A particle in a wavy disc with the harmonics 2 and 6

A hard wall follows (1.25ρ cos t, ρ sin t), with ρ = 1 − 0.15 cos 2t + 0.02 cos 6t. Bound the lowest eigenvalue λ of the continuum −∇² inside.

Bounds, including those on the sums u and v, are rounded outwards (lower ones down, upper ones up). Percentages come from the printed bounds.

The area is 1.2643125π, so Faber–Krahn gives λ ≥ 4.574. In polar coordinates, these two sums solve −∇²ψ = k²ψ exactly, for k = 2.12 and 2.17:

u = J₀(2.12r) − 0.09 J₂(2.12r) cos 2θ − 0.39 J₄(2.12r) cos 4θ + 3.7 J₆(2.12r) cos 6θ
v = J₀(2.17r) − 0.13 J₂(2.17r) cos 2θ − 0.42 J₄(2.17r) cos 4θ + 2.8 J₆(2.17r) cos 6θ

Along the part of the wall that symmetry doesn't repeat, with each term rounded to three decimals and left out if that gives zero:

t | r, θ | u on the wall | v on the wall
0° | 1.087, 0.0° | 0.053 − 0.037 − 0.022 + 0.010 = 0.004 | 0.024 − 0.055 − 0.026 + 0.009 = −0.048
7.5° | 1.083, 6.0° | 0.057 − 0.036 − 0.020 + 0.008 = 0.009 | 0.028 − 0.054 − 0.023 + 0.007 = −0.042
15° | 1.074, 12.1° | 0.068 − 0.034 − 0.014 + 0.003 = 0.023 | 0.039 − 0.050 − 0.016 + 0.002 = −0.025
22.5° | 1.070, 18.3° | 0.072 − 0.029 − 0.006 − 0.003 = 0.034 | 0.043 − 0.044 − 0.007 − 0.003 = −0.011
30° | 1.079, 24.8° | 0.062 − 0.024 + 0.003 − 0.008 = 0.033 | 0.033 − 0.036 + 0.004 − 0.007 = −0.006
37.5° | 1.102, 31.5° | 0.036 − 0.017 + 0.014 − 0.011 = 0.022 | 0.007 − 0.025 + 0.016 − 0.009 = −0.011
45° | 1.132, 38.7° | 0.003 − 0.009 + 0.023 − 0.008 = 0.009 | −0.026 − 0.013 + 0.026 − 0.007 = −0.020
52.5° | 1.158, 46.2° | −0.025 + 0.002 + 0.027 + 0.002 = 0.006 | −0.054 + 0.002 + 0.031 + 0.002 = −0.019
60° | 1.169, 54.2° | −0.038 + 0.013 + 0.022 + 0.012 = 0.009 | −0.067 + 0.018 + 0.026 + 0.011 = −0.012
67.5° | 1.165, 62.6° | −0.034 + 0.023 + 0.009 + 0.014 = 0.012 | −0.063 + 0.034 + 0.011 + 0.012 = −0.006
75° | 1.151, 71.5° | −0.018 + 0.031 − 0.007 + 0.005 = 0.011 | −0.047 + 0.046 − 0.008 + 0.004 = −0.005
82.5° | 1.136, 80.7° | −0.002 + 0.037 − 0.020 − 0.007 = 0.008 | −0.031 + 0.054 − 0.024 − 0.006 = −0.007
90° | 1.130, 90.0° | 0.005 + 0.039 − 0.025 − 0.012 = 0.007 | −0.024 + 0.057 − 0.029 − 0.011 = −0.007

A fine grid with a bound on the second derivative proves u ≥ 0.0033 and v ≤ −0.0050 on the whole wall. As v(0) = 1, a nodal domain of v lies inside, so λ ≤ 2.17² = 4.7089. If u were negative somewhere inside, that nodal domain would have the level 2.12², and so by Faber–Krahn an area of at least 1.286π. The area 1.2643125π is too small. So u is positive, and by Barta λ ≥ 2.12² = 4.4944, which falls short of the first bound. Linear programs for the coefficients, which must leave a margin for the gaps in the grid, give:

highest order | lower | upper | gap/upper | time
0 | 4.22 | 5.05 | 16% | 0.2 s
2 | 4.33 | 4.82 | 10% | 0.3 s
4 | 4.46 | 4.72 | 5.5% | 0.3 s
8 | 4.561 | 4.644 | 1.8% | 0.4 s
14 | 4.5992 | 4.6063 | 0.15% | 0.6 s
22 | 4.6022 | 4.6033 | 0.024% | 0.9 s

The best lower bound, 4.6022, beats Faber–Krahn by 0.62%.